Choosing moments to bound the energy of a seven-site cluster with 10 bonds in the attractive Hubbard model

The seven sites have one orbital each, and the 10 bonds are 1–2–3–4–5–6, 2–6, 2–7, 3–6, 3–7 and 5–7. The Hamiltonian is H = −t Σ hᵢⱼ + U Σ nᵢ↑nᵢ↓, where hᵢⱼ = Σσ (c†ᵢσ cⱼσ + h.c.) hops along a bond. Here t = 1 and U = −2, so energies are in units of t.

E₀ is the lowest energy of this finite lattice model with seven electrons. Which of 10 families of constraints raise a lower bound on it most?

Bounds are rounded outwards (lower ones down, upper ones up), and in the table of candidates, shares between 1.5% and 2% are rounded down. Unless stated otherwise, gaps and percentages come from the printed numbers.

The one-electron levels are −3.156, −1, 0 (three times), 1.631 and 2.525, so seven free electrons leave an open shell, with three in the three orbitals at 0, at a total of −8.31. With the interaction, the best determinant found gives E₀ ≤ −12.3506, and a Lanczos vector of spin 1/2 over 1225 determinants gives E₀ ≤ −12.5980. Their difference, 0.2474, serves as the correlation energy.

A ground state chosen with total Sᶻ = ½ makes the matrix ⟨A†B⟩ positive semidefinite for A, B in any list of operators, and has ⟨A†(Σnᵢ − 7)⟩ = ⟨A†(Sᶻ − ½)⟩ = 0, so the least ⟨H⟩ under these conditions is a lower bound. The first list has 1, cᵢσ, nᵢ, nᵢ↑nᵢ↓, cᵢ↑cᵢ↓, the spins Sᵢ and their adjoints. Averaging over the symmetry (6↔7) leaves 223 unknown moments, and the bound is −14.3127, which up to rounding is the free value plus U for three pairs. No state has the optimal moments found. They make site 2 empty, single and double with probabilities p₀ = 0.5367, p₁ = 0.0002 and p₂ = 0.4631, for which Cauchy–Schwarz limits √(⟨h₁₂⟩² + ⟨h₂₃⟩² + ⟨h₂₆⟩² + ⟨h₂₇⟩²) to √(8p₁)(√p₀ + √p₂) = 0.06, yet they have √(1.270² + 0.905² + 0.758² + 0.758²) = 1.89.

At site 5 the equations of motion are
  [c₅↑, H] = −c₄↑ − c₆↑ − c₇↑ − 2n₅↓c₅↑,
  [n₅↓c₅↑, H] = −2n₅↓c₅↑ − (n₅↓c₄↑ − S⁻₅c₄↓ + c†₄↓c₅↑c₅↓) − (n₅↓c₆↑ − S⁻₅c₆↓ + c†₆↓c₅↑c₅↓) − (n₅↓c₇↑ − S⁻₅c₇↓ + c†₇↓c₅↑c₅↓).
They suggest some of these 10 candidates, each taken together with adjoints, spin-rotated images and i ↔ j:
- Hubbard operators: nᵢ↓cᵢ↑ on the 7 sites
- bond hops: c†ᵢσ cⱼσ′ on the 10 bonds
- bond pairs: cᵢσ cⱼσ′ on the 10 bonds
- charge-dressed electrons: nᵢcⱼ↑ on the 10 bonds
- pair-dressed holes: c†ⱼ↓cᵢ↑cᵢ↓ on the 10 bonds
- spin twists: Sᵢ×Sⱼ on the 10 bonds
- distant charge dressings: nᵢcₖ↑ on the 9 pairs i, k two bonds apart
- distant pairs: cᵢσ cₖσ′ on the 9 pairs i, k two bonds apart
- two-site density matrices: ρ ⪰ 0 on the 10 bonds
- stationarity conditions: ⟨[H, A†B]⟩ = 0, true of any eigenstate, for A and B of the form cᵢ↑ or nᵢ↓cᵢ↑

Each round tries every candidate left. The table gives the share of the remaining gap that it closes, and the best is kept. A row ends when its family is kept. We stop after six rounds. Figures for sets whose bounds aren't printed use unrounded values.

candidate | round 1 | round 2 | round 3 | round 4 | round 5 | round 6
Hubbard operators | 59%
bond hops | 34% | 2% | 9% | 1.7% | 3%
bond pairs | 0% | 0% | 0% | 0.2% | 0% | 1.8%
charge-dressed electrons | 0% | 28%
pair-dressed holes | 0% | 20% | 47%
spin twists | 0% | 0% | <0.1% | <0.1% | 0% | 0.2%
distant charge dressings | 0% | 26% | 23% | 20%
distant pairs | 0% | 0% | 0% | 0% | 0% | 0%
two-site density matrices | 20% | 8% | 2% | 1% | 1.6% | 1%
stationarity conditions | 0% | 1% | 1% | 1% | 1% | 6%

round | added | moments | largest block | seconds for the kept set | E₀ ≥ | gap/correlation energy
1 | Hubbard operators | 317 | 17 | 0.1 | −13.3061 | 286%
2 | charge-dressed electrons | 735 | 26 | 0.5 | −13.1044 | 205%
3 | pair-dressed holes | 1335 | 40 | 1.7 | −12.8685 | 109%
4 | distant charge dressings | 1908 | 50 | 4.5 | −12.8136 | 87%
5 | bond hops | 2223 | 50 | 7.8 | −12.8070 | 84%
6 | stationarity conditions | 2277 | 50 | 6.7 | −12.7954 | 80%

The charge-dressed electrons work together with the Hubbard operators: they raise the bound by under 0.001 in round 1, but by 0.2017 in round 2. Once the Hubbard operators are in, the gain from bond hops falls from 0.591 to 0.015. Leaving one family out of the final set multiplies its gap by 1.68 (Hubbard operators), 1.69 (charge-dressed electrons), 1.71 (pair-dressed holes), 1.24 (distant charge dressings), 1.08 (bond hops) and 1.06 (stationarity conditions).

Here are some uncertified moments of the optima found, beside the symmetry-averaged trial state's.

moment | round 1 | round 2 | round 6 | trial state
⟨n₁⟩ | 1.133 | 1.144 | 1.209 | 1.602
⟨n₂⟩ | 0.897 | 0.897 | 0.891 | 0.866
⟨n₃⟩ | 0.842 | 0.837 | 0.807 | 0.848
⟨n₄⟩ | 1.117 | 1.129 | 1.191 | 1.234
⟨n₅⟩ | 1.128 | 1.124 | 1.106 | 1.164
⟨n₁↑n₁↓⟩ | 0.461 | 0.461 | 0.476 | 0.695
⟨n₂↑n₂↓⟩ | 0.248 | 0.249 | 0.248 | 0.230
⟨n₃↑n₃↓⟩ | 0.278 | 0.266 | 0.228 | 0.198
⟨n₄↑n₄↓⟩ | 0.440 | 0.429 | 0.451 | 0.444
⟨n₅↑n₅↓⟩ | 0.415 | 0.407 | 0.378 | 0.352
⟨h₁₂⟩ | 1.214 | 1.187 | 1.198 | 1.057
⟨h₂₃⟩ | 0.862 | 0.867 | 0.883 | 1.008
⟨h₂₆⟩ | 0.753 | 0.756 | 0.728 | 0.755
⟨h₃₄⟩ | 0.803 | 0.812 | 0.797 | 0.588
⟨h₃₆⟩ | 0.659 | 0.644 | 0.639 | 0.718

The mean occupations per one-electron orbital, each rounded on its own, are:

level | round 1 | round 2 | round 6 | trial state
−3.156 | 1.991 | 1.985 | 1.974 | 1.972
−1.000 | 1.941 | 1.929 | 1.924 | 1.946
0.000 | 1.006 | 1.007 | 1.004 | 0.998
1.631 | 0.038 | 0.046 | 0.056 | 0.063
2.525 | 0.013 | 0.020 | 0.033 | 0.027

With the multipliers checked in interval arithmetic, the families kept give −12.7954 ≤ E₀ ≤ −12.5980. For other values of U, here is the bracket with the first list and Hubbard operators, and the share of it that one more family closes.

U | −8 | 1 | 2 | 4 | 8 | 16
E₀ ≤ | −28.305 | −7.010 | −5.867 | −4.267 | −2.638 | −1.440
E₀ ≥ | −29.911 | −7.349 | −6.523 | −5.242 | −3.641 | −2.158
bond hops | 2% | 0% | 0.1% | 1% | 3% | 3%
bond pairs | 0% | 0% | 0% | 0% | 0% | 0%
charge-dressed electrons | 30% | 8% | 9% | 11% | 12% | 11%
pair-dressed holes | 21% | 4% | 4% | 4% | 4% | 3%
spin twists | 0% | 0% | 0% | 0% | 0% | 0%
distant charge dressings | 22% | 16% | 11% | 7% | 3% | 1%
distant pairs | 0% | 0% | 0% | 0% | 0% | 0%
two-site density matrices | 14% | 0.1% | 0.1% | 0.1% | 1% | 3%
stationarity conditions | 2% | 0.1% | 0.1% | 0.2% | 0.3% | 0.5%